Three-index conditions on a few orbitals: acetaldehyde oxide (CH₃CHOO) with C1–H1 and C1–H2 at 1.9 Å, (10e, 9o)

The model geometry is Cs, with these bond lengths in Å: C1–C2 1.47; C2–O1 1.26; O1–O2 1.32; C1–H1, C1–H2 1.10; C1–H3 1.09; C2–H4 1.09. Angles: O1–C2–C1 120°, O2–O1–C2 118°, H4–C2–C1 126°, H3–C1–C2 112°, H1–C1–C2 109°. Dihedrals: H1–C1–C2–O1 57°, O2–O1–C2–C1 0°, O1–C2–C1–H3 180°, H4–C2–C1–H3 0°. From there C1–H1 and C1–H2 are set to 1.9 Å, the pieces moving rigidly. H is the Coulomb Hamiltonian of 10 electrons in the 9 natural orbitals of a ¹A′ CASSCF/6-31G solution, with 11 inner orbitals (11 a′) kept full. This finite model is defined by its integrals in double precision, and its lower bounds say nothing about the continuum.

Orbitals (Cs labels; main atomic weights):
1 (a″): π(C2–O1, O1–O2); O1 2p 68%, O2 2p 26%
2 (a′): σ(C1–C2); C2 2p 35%, C1 2p 34%, C1 2s 15%
3 (a″): σ(C1–H1, C1–H2); C1 2p 38%, C2 2p 30%, H1/H2 1s 16%
4 (a′): σ(C1–H1, C1–H2); H1/H2 1s 45%, C1 2p 40%
5 (a″): mixed; O2 2p 35%, H1/H2 1s 35%
6 (a″): π*(C2–O1, O1–O2); H1/H2 1s 33%, O2 2p 21%, C2 2p 18%
7 (a′): σ*(C1–H1, C1–H2); H1/H2 1s 55%, C1 2p 29%
8 (a″): σ*(C1–H1, C1–H2); C1 2p 42%, C2 2p 32%
9 (a′): σ*(C1–C2); C1 2p 36%, C2 2p 25%, C2 2s 23%

The determinant Φ with occupations |222220000⟩ lies at −227.2097 hartree. E is H's lowest singlet eigenvalue, in millihartree (mEh) from there, and −E will be called the correlation energy. On which orbitals must T1 and T2′ be imposed to mend the DQG lower bound?

Energy bounds are rounded outwards (lower ones down, upper ones up). The gaps and percentages that follow come from the printed numbers.

⟨H⟩ is linear in the one- and two-electron density matrices (the moments), so its minimum under conditions that every state obeys is a lower bound, here certified in interval arithmetic. The minimizing moments are called the optimum. With annihilators a, occupations n = a†a and their total N, ⟨B†B⟩ ≥ 0 for any linear combination B of monomials aa (D), a†a† (Q) or a†a (G). For aaa (T1) or a†aa (T2), the three-electron terms cancel in ⟨B†B + BB†⟩ ≥ 0. T2′ is ⟨B†B + CC†⟩ ≥ 0, where C is of type a†aa and B adds single annihilators to it. The moments are spin-invariant, and obey the sum rules ⟨X(N − 10)⟩ = ⟨XS_z⟩ = 0 for X = 1 or a†a.

Full CI (2,676 ¹A′ functions) gives a state Ψ with the leading weights |222220000⟩ 0.728, |222202000⟩ 0.058, |222111100⟩ 0.037, |221211010⟩ 0.034, |222020200⟩ 0.032, |221120110⟩ 0.012 and occupations 1.989, 1.978, 1.869, 1.826, 1.743, 0.273, 0.195, 0.105, 0.022. Ψ proves E ≤ −194.929 and is numerically exact, so a lower bound's gap to that is its own slack. DQG gives E ≥ −219.3 in 0.9 s, a gap of 24.371 mEh, or 13% of the correlation energy.

Restricted to k orbitals, T1 and T2′ are matrices with one row for each operator, or k(2k² − k + 1) spin-adapted rows. The DQG optimum, with (uncertified) occupations 1.984, 1.969, 1.865, 1.816, 1.709, 0.306, 0.208, 0.113, 0.031, violates them by over 10⁻⁵ on 7 of the 36 pairs, 59 of the 84 triples and 122 of the 126 quadruples of orbitals. An eigenvalue is the least value of a condition's mean square over B with coefficients of norm 1. Each line below adds the conditions on one of the most violated sets to DQG, or on all sets of a size at once, as separate matrices.
orbitals | rows | lowest eigenvalue | E ≥ | DQG gap closed
{2,8} | 14 | −0.0030 | −219.2 | 0.4%
{2,3} | 14 | −0.0014 | −219.2 | 0.4%
{3,5,8} | 48 | −0.0086 | −219.1 | 0.8%
{5,6,8} | 48 | −0.0074 | −219.1 | 0.8%
{3,6,8} | 48 | −0.0070 | −219.2 | 0.4%
{3,4,5,6} | 116 | −0.019 | −218.6 | 2.9%
{3,5,6,8} | 116 | −0.018 | −218.2 | 4.5%
{3,4,5,7} | 116 | −0.016 | −218.1 | 4.9%
{3,4,6,7} | 116 | −0.016 | −218.9 | 1.6%
all pairs | 504 | – | −219.2 | 0.4%
all triples | 4032 | – | −218.1 | 4.9%

Now grow the best of those quadruples, 3, 4 [σ(C1–H1, C1–H2)], 5 [mixed] and 7 [σ*(C1–H1, C1–H2)], by adding each time the orbital that exposes the lowest eigenvalue. The DQG optimum violates T1 on the set. For B = a₇↑a₅↑a₄↑ (braces are anticommutators), {B†, B} = n₄↑n₅↑n₇↑ + (1−n₄↑)(1−n₅↑)(1−n₇↑) = 1 − n₄↑ − n₅↑ − n₇↑ + n₄↑n₅↑ + n₄↑n₇↑ + n₅↑n₇↑ has the mean 0.011 in Ψ, but −0.004 in that optimum.
The DQG optimum violates T2′ on the set. Take B₁ = a†₇↓a₅↑a₄↑, B₂ = a†₅↓a₇↑a₄↑ and B₃ = a†₃↓a₇↑a₄↑.
rounded mean of | Ψ | DQG
{B₁†, B₁} = n₄↑n₅↑(1−n₇↓) + (1−n₄↑)(1−n₅↑)n₇↓ = n₇↓ + n₄↑n₅↑ − n₄↑n₇↓ − n₅↑n₇↓ | 0.791 | 0.805
{B₂†, B₂} = n₄↑(1−n₅↓)n₇↑ + (1−n₄↑)n₅↓(1−n₇↑) | 0.019 | 0.014
{B₃†, B₃} = (1−n₃↓)n₄↑n₇↑ + n₃↓(1−n₄↑)(1−n₇↑) | 0.024 | 0.013
{B₁†, B₂} = −[n₄↑ + (1−n₄↑)]a†₅↑a†₅↓a₇↓a₇↑ = −a†₅↑a†₅↓a₇↓a₇↑ | 0.064 | 0.088
{B₁†, B₃} = [n₄↑ + (1−n₄↑)]a†₃↓a†₅↑a₇↓a₇↑ = a†₃↓a†₅↑a₇↓a₇↑ | 0.054 | 0.058
{B₂†, B₃} = −[n₄↑n₇↑ − (1−n₄↑)(1−n₇↑)]a†₃↓a₅↓ = (1 − n₄↑ − n₇↑)a†₃↓a₅↓ | −0.002 | −0.007
For B = B₁ − 5B₂ − 4B₃, the last column gives ⟨B†B + BB†⟩ = 0.805 + 25×0.014 + 16×0.013 − 10×0.088 − 8×0.058 − 40×0.007 = −0.261, against 0.498 in Ψ. With 116 rows on {3,4,5,7} (0.9 s), E ≥ −218.1: 4.9% of the DQG gap is closed.

Adding orbital 1, 2, 6, 8 or 9 would expose an eigenvalue of −0.0026, −0.0030, −0.023, −0.014 or −0.0027, so 6 [π*(C2–O1, O1–O2)] is next. The previous optimum violates T1 on the enlarged set. Take B₁ = a₇↑a₆↓a₅↑ and B₂ = a₇↑a₆↑a₅↓.
rounded mean of | Ψ | optimum
{B₁†, B₁} = n₅↑n₆↓n₇↑ + (1−n₅↑)(1−n₆↓)(1−n₇↑) = 1 − n₅↑ − n₆↓ − n₇↑ + n₅↑n₆↓ + n₅↑n₇↑ + n₆↓n₇↑ | 0.030 | 0.014
{B₂†, B₂} = n₅↓n₆↑n₇↑ + (1−n₅↓)(1−n₆↑)(1−n₇↑) | 0.015 | −0.002
{B₁†, B₂} = [n₇↑ + (1−n₇↑)]a†₅↑a†₆↓a₆↑a₅↓ = a†₅↑a†₆↓a₆↑a₅↓ | 0.011 | 0.012
The last column's −0.002 for B₂ is already impossible, and the cross term makes it worse. For B = B₁ − B₂, ⟨B†B + BB†⟩ = 0.014 − 0.002 − 2×0.012 = −0.012, against 0.023 in Ψ.
The previous optimum violates T2′ on the enlarged set. Take B₁ = a†₅↓a₆↓a₄↑, B₂ = a†₄↓a₆↑a₅↓ and B₃ = a†₄↓a₆↓a₅↑, with {B₁†, B₂} = 0.
rounded mean of | Ψ | optimum
{B₁†, B₁} = n₄↑(1−n₅↓)n₆↓ + (1−n₄↑)n₅↓(1−n₆↓) = n₅↓ − n₄↑n₅↓ + n₄↑n₆↓ − n₅↓n₆↓ | 0.1201 | 0.1379
{B₂†, B₂} = (1−n₄↓)n₅↓n₆↑ + n₄↓(1−n₅↓)(1−n₆↑) | 0.0400 | 0.0211
{B₃†, B₃} = (1−n₄↓)n₅↑n₆↓ + n₄↓(1−n₅↑)(1−n₆↓) | 0.0248 | 0.0066
{B₁†, B₃} = −[n₆↓ + (1−n₆↓)]a†₄↑a†₄↓a₅↓a₅↑ = −a†₄↑a†₄↓a₅↓a₅↑ | −0.0210 | −0.0236
{B₂†, B₃} = [(1−n₄↓) + n₄↓]a†₅↓a†₆↑a₆↓a₅↑ = a†₅↓a†₆↑a₆↓a₅↑ | 0.0111 | 0.0121
For B = B₁ − 2B₂ + 4B₃, the last column gives ⟨B†B + BB†⟩ = 0.1379 + 4×0.0211 + 16×0.0066 − 8×0.0236 − 16×0.0121 = −0.0545, against 0.3313 in Ψ. With 230 rows on {3,4,5,6,7} (1.2 s), E ≥ −215.6: 15% of the DQG gap is closed.

Adding orbital 1, 2, 8 or 9 would expose an eigenvalue of −0.0042, −0.0075, −0.025 or −0.0075, so 8 [σ*(C1–H1, C1–H2)] is next. The previous optimum violates T1 on the enlarged set. Take B₁ = a₈↑a₆↑a₄↑, B₂ = a₇↑a₆↑a₃↑ and B₃ = a₇↑a₆↑a₅↑.
rounded mean of | Ψ | optimum
{B₁†, B₁} = n₄↑n₆↑n₈↑ + (1−n₄↑)(1−n₆↑)(1−n₈↑) = 1 − n₄↑ − n₆↑ − n₈↑ + n₄↑n₆↑ + n₄↑n₈↑ + n₆↑n₈↑ | 0.0539 | 0.0638
{B₂†, B₂} = n₃↑n₆↑n₇↑ + (1−n₃↑)(1−n₆↑)(1−n₇↑) | 0.0252 | 0.0224
{B₃†, B₃} = n₅↑n₆↑n₇↑ + (1−n₅↑)(1−n₆↑)(1−n₇↑) | 0.0189 | 0.0103
{B₁†, B₂} = [n₆↑ + (1−n₆↑)]a†₄↑a†₈↑a₇↑a₃↑ = a†₄↑a†₈↑a₇↑a₃↑ | 0.0247 | 0.0277
{B₁†, B₃} = [n₆↑ + (1−n₆↑)]a†₄↑a†₈↑a₇↑a₅↑ = a†₄↑a†₈↑a₇↑a₅↑ | 0.0180 | 0.0224
{B₂†, B₃} = [n₆↑n₇↑ − (1−n₆↑)(1−n₇↑)]a†₃↑a₅↑ = −(1 − n₆↑ − n₇↑)a†₃↑a₅↑ | 0.0013 | −0.0004
For B = B₁ − B₂ − 2B₃, the last column gives ⟨B†B + BB†⟩ = 0.0638 + 0.0224 + 4×0.0103 − 2×0.0277 − 4×0.0224 − 4×0.0004 = −0.0192, against 0.0385 in Ψ.
The previous optimum violates T2′ on the enlarged set. Take B₁ = a†₃↓a₈↑a₆↑, B₂ = a†₆↓a₆↑a₃↑ and B₃ = a†₆↓a₈↑a₃↑.
rounded mean of | Ψ | optimum
{B₁†, B₁} = (1−n₃↓)n₆↑n₈↑ + n₃↓(1−n₆↑)(1−n₈↑) = n₃↓ − n₃↓n₆↑ − n₃↓n₈↑ + n₆↑n₈↑ | 0.8073 | 0.8197
{B₂†, B₂} = n₃↑n₆↑(1−n₆↓) + (1−n₃↑)(1−n₆↑)n₆↓ | 0.0360 | 0.0358
{B₃†, B₃} = n₃↑(1−n₆↓)n₈↑ + (1−n₃↑)n₆↓(1−n₈↑) | 0.0258 | 0.0158
{B₁†, B₂} = −[n₆↑ + (1−n₆↑)]a†₆↓a†₈↑a₃↓a₃↑ = −a†₆↓a†₈↑a₃↓a₃↑ | 0.0103 | 0.0044
{B₁†, B₃} = −[n₈↑ + (1−n₈↑)]a†₆↑a†₆↓a₃↓a₃↑ = −a†₆↑a†₆↓a₃↓a₃↑ | 0.0853 | 0.0947
{B₂†, B₃} = [n₃↑(1−n₆↓) − (1−n₃↑)n₆↓]a†₆↑a₈↑ = (n₃↑ − n₆↓)a†₆↑a₈↑ | 0.0149 | 0.0179
For B = B₁ + 3B₂ − 7B₃, the last column gives ⟨B†B + BB†⟩ = 0.8197 + 9×0.0358 + 49×0.0158 + 6×0.0044 − 14×0.0947 − 42×0.0179 = −0.1351, against 0.6373 in Ψ. With 402 rows on {3,4,5,6,7,8} (1.7 s), E ≥ −211.86: 31% of the DQG gap is closed.

Adding orbital 1, 2 or 9 would expose an eigenvalue of −0.0085, −0.013 or −0.012, so 2 [σ(C1–C2)] is next. With 644 rows on {2,3,4,5,6,7,8} (3.0 s), E ≥ −209.18: 42% of the DQG gap is closed.

Adding orbital 1 or 9 would expose an eigenvalue of −0.011 or −0.013, so 9 [σ*(C1–C2)] is next. With 968 rows on {2,3,4,5,6,7,8,9} (6.6 s), E ≥ −201.45: 73% of the DQG gap is closed.

Orbital 1 [π(C2–O1, O1–O2)] comes last. With 1,386 rows on {1,2,3,4,5,6,7,8,9} (17 s), E ≥ −196.595: 93% of the DQG gap is closed, and 1.666 mEh (0.85% of the correlation energy) is left.

Leaving one orbital out loses part of the full gain, from DQG to T1 and T2′ on all orbitals:
orbital | occupation in Ψ | E ≥ | share of the full gain lost
1 [π(C2–O1, O1–O2)] | 1.989 | −201.45 | 21%
2 [σ(C1–C2)] | 1.978 | −206.35 | 43%
3 [σ(C1–H1, C1–H2)] | 1.869 | −211.60 | 66%
4 [σ(C1–H1, C1–H2)] | 1.826 | −208.98 | 55%
5 [mixed] | 1.743 | −209.47 | 57%
6 [π*(C2–O1, O1–O2)] | 0.273 | −209.02 | 55%
7 [σ*(C1–H1, C1–H2)] | 0.195 | −207.62 | 49%
8 [σ*(C1–H1, C1–H2)] | 0.105 | −209.11 | 55%
9 [σ*(C1–C2)] | 0.022 | −205.72 | 40%

So 8 of the 9 orbitals, with 70% of the rows, bring 79% of what all 9 gain.